Frustrating spins 1/2 on a polyhedron of 8 triangles and 6 quadrilaterals

All 12 sites have spin s = 1/2. H = Σ J Sᵢ·Sⱼ over 24 bonds:
J = 2 on 1–8, 1–9, 3–6, 3–8, 5–6, 5–11, 6–7, 7–8, 9–10, 9–12, 10–11, 11–12
J = −1 on 2–3, 2–10, 3–4, 4–10, 7–12
J = x on 1–2, 2–4, 4–5, 6–8, 6–11, 8–9, 9–11
As x rises from 0, bound the first point x* at which the ground state's total spin changes.

Bounds are rounded outwards (lower ones down, upper ones up), and the intercepts and slopes of the states' lines are rounded up. Percentages come from the printed bounds.

Write H = A + xB. For x ≤ 0, Lieb–Mattis applies to the sublattices {1…5,7,10,12} and {6,8,9,11}, of spins 8×1/2 = 4 and 4×1/2 = 2, so S = 2. Let E be the lowest energy with S = 2, and F that of the other 6 sectors. Certified diagonalization (<0.1 s) gives, at x = 0:
S | multiplets | energy ≥ | slope ⟨B⟩ ≤
0 | 132 | −8.894 | 0.122
1 | 297 | −9.765 | −0.012
2 | 275 | −10.483 | 1.409
3 | 154 | −8.078 | 1.392
4 | 54 | −4.605 | 1.493
5 | 11 | −0.160 | 1.695
The one sector left out has energy ≥ 4.749.

Split B into solvable pieces, with S(…) summing spins:
  S(6,9)·S(8,11) ≥ −1×(1 + 1) = −2
  0.5 S₂·S(1,4) ≥ −0.5×(1/2)×(1 + 1) = −0.5; likewise S₄·S(2,5)
  0.5 S₁·S₂ ≥ −0.5×(1/2)×(1/2 + 1) = −0.375; likewise S₄·S₅
Pairs in several pieces get their full J: 2×0.5 = 1 on 1–2, 2–4 (and pairs equivalent by symmetry). So B ≥ −2 − 2×0.5 − 2×0.375 = −3.75. By Weyl, F ≥ −9.765 − 3.75x while E's state at x = 0 gives E ≤ −10.482 + 1.409x, so x* ≥ 0.717/5.159 ≥ 0.138.

E and F are concave, so they lie above their chords and below their states' lines ⟨A⟩ + x⟨B⟩. The spin holds while one of E's lines is under F's chords, and has changed once one of F's lines is under E's chords. A coarse scan first finds the spin changed at x = 0.5, so start there.
x = 0.5: E ≥ −9.799 with line −10.46 + 1.324x, and F ≥ −9.826 (S = 1) with line −9.72 − 0.21x.
  −10.46 + 1.324x minus F's chord is −0.695 at 0 and 0.028 at 0.5, so x* ≥ 0.5×0.695/0.723 ≥ 0.4806.
  −9.72 − 0.21x minus E's chord is 0.763 at 0 and −0.026 at 0.5, so x* ≤ 0.5×0.763/0.789 ≤ 0.4836.
x = 0.482: E ≥ −9.8224 with line −10.4622 + 1.3276x, and F ≥ −9.8219 (S = 1) with line −9.7232 − 0.2046x.
  [0, 0.482] is safe: at worst, at 0.482, −9.8222 < −9.8219.
  −10.4622 + 1.3276x minus F's chord is −0.0003968 at 0.482 and 0.0276 at 0.5, so x* ≥ 0.482 + 0.018×0.0003968/0.0279968 ≥ 0.4822.
  −9.7232 − 0.2046x minus E's chord is 0.0005828 at 0.482 and −0.0265 at 0.5, so x* ≤ 0.482 + 0.018×0.0005828/0.0270828 ≤ 0.4824.

So 0.4822 ≤ x* ≤ 0.4824. The width is 0.041% of the lower end, and Weyl's bound reached 29% of that end. To first order in x, S = 1 would cross at (−9.765 + 10.483)/(1.409 + 0.012) ≈ 0.505. Classical spins start to cant near 0.598. Further diagonalization finds a ground state with S = 1 at x = 0.484, 0.5 and 1; S = 0 at x = 1.5, 2, 3 and 5; S = 1 at x = 10.